What does it cost to align the spins of Lr⁴⁴⁺?

The lawrencium ion Lr⁴⁴⁺ has 59 electrons and a fixed nucleus, with H = Σᵢ(−½∇ᵢ² − 103/rᵢ) + W (continuum, nonrelativistic, atomic units), where W sums 1/rᵢⱼ over 1711 pairs. Bound the lowest energy E(S) at total spin S = 1/2, 9/2, 19/2, 27/2, 35/2, 45/2, 49/2, 57/2 and 59/2, and compare it with the ground state's, E₀.

Bounds, including those on the percentage cost of full polarization, are rounded outwards (lower ones down, upper ones up). Gaps and percentages come from the printed numbers.

The Hartree–Fock determinant [Kr] 4d¹⁰ 4f¹³ ²F° gives E₀ ≤ −32502. A multiplet of spin S or more has a component with 59/2 + S electrons up and 59/2 − S down, which fill levels separately. Without W, shell n holds n² of each at −5304.5/n²:

S | up, by shell | down, by shell | Σ 1/(2n²) | E(S) ≥
1/2 | 1 + 4 + 9 + 16 | 1 + 4 + 9 + 15 | 127/32 | −42105
9/2 | 1 + 4 + 9 + 16 + 4 | 1 + 4 + 9 + 11 | 3139/800 | −41628
19/2 | 1 + 4 + 9 + 16 + 9 | 1 + 4 + 9 + 6 | 1547/400 | −41031
27/2 | 1 + 4 + 9 + 16 + 13 | 1 + 4 + 9 + 2 | 1529/400 | −40553
35/2 | 1 + 4 + 9 + 16 + 17 | 1 + 4 + 7 | 839/225 | −39560
45/2 | 1 + 4 + 9 + 16 + 22 | 1 + 4 + 2 | 799/225 | −37674
49/2 | 1 + 4 + 9 + 16 + 24 | 1 + 4 | 87/25 | −36920
57/2 | 1 + 4 + 9 + 16 + 25 + 3 | 1 | 73/24 | −32270
59/2 | 1 + 4 + 9 + 16 + 25 + 4 | 0 | 23/9 | −27112

This already excludes S ≥ 57/2 for the ground state. Smearing the 59 electrons to Gaussians of width s lowers their repulsion, and their difference from a screening charge (charges q shaped like exp(−r²/a²)) has a positive Coulomb energy. Dropping that square gives Onsager's inequality W ≥ Σᵢu(rᵢ) − D, with u(r) = maxₛ[Σq erf(r/√(a² + s²))/r − 1/(√(2π)s)] and D = ΣΣqq′/√(π(a² + a′²)). That leaves independent electrons, whose lowest levels we add up. In −½∇² − 103/r + u with no condition on the spin, (q, a) = (1.6, 0.014), (5.8, 0.039), (14.6, 0.097), (36.6, 0.24) gives D ≤ 8545.34 and, per electron, the lower bounds 1s² −4765.64, 2s² −903.50, 2p⁶ −881.53, 3s² −283.11, 3p⁶ −271.77, 3d¹⁰ −250.15, 4s² −118.08, 4p⁶ −112.51, 4d¹⁰ −101.95, 4f¹³ −87.28, so E₀ ≥ −24391.16 − 8545.34 ≥ −32937.

Refitting the screening for each S, and taking a determinant of that spin, brackets each excitation energy:

S | determinant | E(S) ≤ | E(S) ≥ | E(S) − E₀
1/2 | [Kr] 4d¹⁰ 4f¹³ | −32502 | −32937 | 0 to 435
9/2 | [Kr] 4d¹⁰ 4f⁹ 5s 5p³ | −32405 | −32831 | 0 to 532
19/2 | [Kr] 4d⁷ 4f⁷ 5s 5p³ 5d⁵ | −32202 | −32614 | 0 to 735
27/2 | [Ar] 3d¹⁰ 4s² 4p⁴ 4d⁵ 4f⁷ 5s 5p³ 5d⁵ 5f⁴ | −31965 | −32362 | 140 to 972
35/2 | [Ar] 3d⁸ 4s 4p³ 4d⁵ 4f⁷ 5s 5p³ 5d⁵ 5f⁷ 5g | −31403 | −31777 | 725 to 1534
45/2 | [Ne] 3s² 3p⁴ 3d⁵ 4s 4p³ 4d⁵ 4f⁷ 5s 5p³ 5d⁵ 5f⁷ 5g⁶ | −30228 | −30560 | 1942 to 2709
49/2 | [Ne] 3s 3p³ 3d⁵ 4s 4p³ 4d⁵ 4f⁷ 5s 5p³ 5d⁵ 5f⁷ 5g⁸ | −29708 | −30023 | 2479 to 3229
57/2 | 1s² 2s 2p³ 3s 3p³ 3d⁵ 4s 4p³ 4d⁵ 4f⁷ 5s 5p³ 5d⁵ 5f⁷ 5g⁹ 6s 6p² | −26056 | −26300 | 6202 to 6881
59/2 | 1s 2s 2p³ 3s 3p³ 3d⁵ 4s 4p³ 4d⁵ 4f⁷ 5s 5p³ 5d⁵ 5f⁷ 5g⁹ 6s 6p³ | −21207 | −21411 | 11091 to 11730

Here are the certificates for four of these rows. For S = 19/2, (q, a) = (2.6, 0.017), (9.4, 0.055), (22.1, 0.14), (24.6, 0.35) and D ≤ 7948.10 (the unrounded sum of self-energies near 159, 641, 1392, 690 and cross terms near 479, 460, 206, 1558, 736, 1627). For S = 27/2, (q, a) = (2.3, 0.016), (8.9, 0.051), (23.5, 0.14), (23.9, 0.38) and D ≤ 7727.77 (the unrounded sum of self-energies near 132, 620, 1574, 600 and cross terms near 432, 433, 163, 1584, 626, 1565). For S = 49/2, (q, a) = (2.2, 0.016), (8.2, 0.05), (14.9, 0.14), (33.6, 0.38) and D ≤ 6478.08 (the unrounded sum of self-energies near 121, 536, 633, 1185 and cross terms near 388, 262, 219, 927, 811, 1395). For S = 59/2, (q, a) = (2, 0.024), (7.5, 0.073), (18.3, 0.19), (30.8, 0.42) and D ≤ 5331.28 (the unrounded sum of self-energies near 66.5, 307, 703, 901 and cross terms near 220, 216, 165, 761, 611, 1380). Lower bounds on the filled levels:

subshell | S = 19/2 | S = 27/2 | S = 49/2 | S = 59/2
1s | 1↑ 1↓ −4778.23 | 1↑ 1↓ −4783.55 | 1↑ 1↓ −4839.91 | 1↑ −4956.07
2s | 1↑ 1↓ −916.39 | 1↑ 1↓ −922.07 | 1↑ 1↓ −968.57 | 1↑ −1028.32
2p | 3↑ 3↓ −894.46 | 3↑ 3↓ −900.13 | 3↑ 3↓ −948.80 | 3↑ −1017.36
3s | 1↑ 1↓ −295.51 | 1↑ 1↓ −300.03 | 1↑ −328.44 | 1↑ −353.78
3p | 3↑ 3↓ −284.28 | 3↑ 3↓ −288.93 | 3↑ −319.00 | 3↑ −347.02
3d | 5↑ 5↓ −262.85 | 5↑ 5↓ −267.88 | 5↑ −301.87 | 5↑ −333.67
4s | 1↑ 1↓ −126.00 | 1↑ 1↓ −128.88 | 1↑ −140.64 | 1↑ −151.15
4p | 3↑ 3↓ −120.55 | 3↑ 1↓ −123.49 | 3↑ −135.83 | 3↑ −147.14
4d | 5↑ 2↓ −110.36 | 5↑ −113.43 | 5↑ −127.08 | 5↑ −139.32
4f | 7↑ −96.72 | 7↑ −100.04 | 7↑ −115.86 | 7↑ −128.17
5s | 1↑ −67.20 | 1↑ −68.52 | 1↑ −72.50 | 1↑ −77.10
5p | 3↑ −64.54 | 3↑ −65.86 | 3↑ −69.98 | 3↑ −74.84
5d | 5↑ −59.65 | 5↑ −61.00 | 5↑ −65.39 | 5↑ −70.45
5f | empty | 4↑ −54.80 | 7↑ −59.43 | 7↑ −64.23
5g | empty | empty | 8↑ −52.44 | 9↑ −56.43
6s | empty | empty | empty | 1↑ −46.43
6p | empty | empty | empty | 3↑ −45.17

So E(19/2) ≥ −24665.13 − 7948.10 ≥ −32614, E(27/2) ≥ −24633.91 − 7727.77 ≥ −32362, E(49/2) ≥ −23544.02 − 6478.08 ≥ −30023 and E(59/2) ≥ −16079.31 − 5331.28 ≥ −21411. As −32362 > −32502, every ground state of Lr⁴⁴⁺ has S ≤ 25/2. S = 19/2 is not excluded: its determinant is 300 above the best one, but its gap is 412. Between neighbouring rows the bounds prove E(27/2) < E(35/2), E(35/2) < E(45/2), E(45/2) < E(49/2), E(49/2) < E(57/2) and E(57/2) < E(59/2).

Each gap, split by evaluating the steps in the determinant, against its exchange energy X (uncertified):

S | gap | smearing loss | dropped square | the rest | X | gap/X
1/2 | 435 | 191 | 241 | 3 | 455 | 0.96
9/2 | 426 | 187 | 236 | 3 | 446 | 0.96
19/2 | 412 | 179 | 229 | 4 | 440 | 0.94
27/2 | 397 | 172 | 223 | 2 | 438 | 0.91
35/2 | 374 | 160 | 211 | 3 | 430 | 0.87
45/2 | 332 | 141 | 189 | 2 | 417 | 0.80
49/2 | 315 | 132 | 180 | 3 | 416 | 0.76
57/2 | 244 | 98 | 143 | 3 | 383 | 0.64
59/2 | 204 | 76 | 126 | 2 | 357 | 0.57

From S = 1/2 to 59/2 the antiparallel pairs, which no Fermi hole keeps apart, go from 870 to 0, and the smearing loss from 42% to 21% of X. Full polarization costs between 34.1% and 35.7% of the total binding energy.